Low levels of a potential that changes its power, bounded by tangent power laws

In the continuum in three dimensions, H = −∇² + V(r) (ħ = 1, mass ½), with V(r) = 0.5r⁴/(1 + r²). A level (n,ℓ) has n radial nodes and angular momentum ℓ. Bound (0,0), (0,1), (0,2), (1,1), (0,3), (2,0), (2,1), (1,3) and (3,0), with errors relative to each level's kinetic energy.

Bounds are rounded outwards (lower ones down, upper ones up). Errors and gaps come from the printed numbers.

Here V′ = r³(2 + r²)/(1 + r²)² is positive, and V″ = r²(6 + 3r² + r⁴)/(1 + r²)³. If V is a convex function of h(r), each tangent c + a h lies below V and bounds every level from below, by min–max. Concavity gives upper bounds. Any contact radius t is valid. The tables round the best t, and give the tangent's a and c, the level in the potential a h, and the bound that results. Errors are measured from the middle of the node count's intervals, in the last table.

For h = r², rV″ − V′ = 4r³/(1 + r²)³ is positive, so V is convex in h. Then a = 0.5t²(2 + t²)/(1 + t²)² and c = −0.5t⁴/(1 + t²)². The oscillator gives E ≥ c + M√a, with M = 4n + 2ℓ + 3. This is best where t³V′ = t⁶(2 + t²)/(1 + t²)² equals 0.5M².
level | M | t | a | c | level of a h | lower | error
(0,0) | 3 | 1.49 | 0.45178 | −0.2377 | 2.0164 | 1.778 | 4.6%
(0,1) | 5 | 1.9 | 0.476473 | −0.3066 | 3.4514 | 3.144 | 1.7%
(0,2) | 7 | 2.2 | 0.48534 | −0.3434 | 4.8766 | 4.533 | 0.75%
(1,1) | 9 | 2.5 | 0.49049 | −0.3716 | 6.3031 | 5.931 | 1.5%
(0,3) | 9 | 2.5 | 0.49049 | −0.3716 | 6.3031 | 5.931 | 0.41%
(2,0) | 11 | 2.8 | 0.49360 | −0.3933 | 7.7282 | 7.334 | 1.7%
(2,1) | 13 | 3 | 0.49500 | −0.4050 | 9.1463 | 8.741 | 1.2%
(1,3) | 13 | 3 | 0.49500 | −0.4050 | 9.1463 | 8.741 | 0.57%
(3,0) | 15 | 3.3 | 0.496463 | −0.4194 | 10.5690 | 10.149 | 1.2%

For h = r⁴, rV″ − 3V′ = −2r⁵(3 + r²)/(1 + r²)³ is negative, so V is concave in h. Then a = 0.25(2 + t²)/(1 + t²)² and c = 0.25t⁶/(1 + t²)². By scaling, E ≤ c + ε a^(1/3), where ε is a node-count bound for −∇² + r⁴.
level | ε | t | a | c | level of a h | upper | error
(0,0) | 3.7997 | 1.58 | 0.09195 | 0.318 | 1.715 | 2.04 | 21%
(0,1) | 7.1085 | 1.98 | 0.06114 | 0.622 | 2.800 | 3.43 | 15%
(0,2) | 10.843 | 2.3 | 0.04606 | 0.935 | 3.887 | 4.83 | 11%
(1,1) | 16.033 | 2.7 | 0.033795 | 1.409 | 5.184 | 6.60 | 20%
(0,3) | 14.924 | 2.6 | 0.03637 | 1.282 | 4.945 | 6.23 | 9.1%
(2,0) | 21.239 | 3 | 0.02750 | 1.823 | 6.411 | 8.24 | 22%
(2,1) | 26.351 | 3.2 | 0.02422 | 2.125 | 7.624 | 9.75 | 21%
(1,3) | 25.472 | 3.2 | 0.02422 | 2.125 | 7.370 | 9.50 | 16%
(3,0) | 32.099 | 3.4 | 0.02149 | 2.448 | 8.924 | 11.38 | 22%

A validated node count gives the true levels. They are shown with the gap between the best bounds above, the uncertified kinetic energy and mean radius, and the local power 1 + rV″/V′ there:
level | E between | envelope gap | ⟨T⟩ | ⟨r⟩ | power
(0,0) | 1.8246 and 1.8247 | 26% | 1.01 | 1.38 | 2.35
(0,1) | 3.1726 and 3.1727 | 17% | 1.72 | 1.81 | 2.18
(0,2) | 4.5513 and 4.5514 | 12% | 2.44 | 2.16 | 2.11
(1,1) | 5.9797 and 5.9798 | 21% | 3.15 | 2.34 | 2.08
(0,3) | 5.9439 and 5.9440 | 9.5% | 3.15 | 2.47 | 2.07
(2,0) | 7.4005 and 7.4006 | 23% | 3.86 | 2.52 | 2.07
(2,1) | 8.7942 and 8.7943 | 22% | 4.57 | 2.78 | 2.05
(1,3) | 8.7672 and 8.7673 | 17% | 4.57 | 2.87 | 2.04
(3,0) | 10.2125 and 10.2126 | 23% | 5.28 | 2.94 | 2.04

Of the eight steps between these levels in order of energy, the envelopes prove (0,0) < (0,1), (0,1) < (0,2), (0,2) < (0,3), (1,1) < (2,0), (2,0) < (1,3) and (2,1) < (3,0). Convexity in r² itself (Baumgartner–Grosse–Martin) puts (1,1) above (0,3) and (2,1) above (1,3), in fact by 0.036 and 0.027.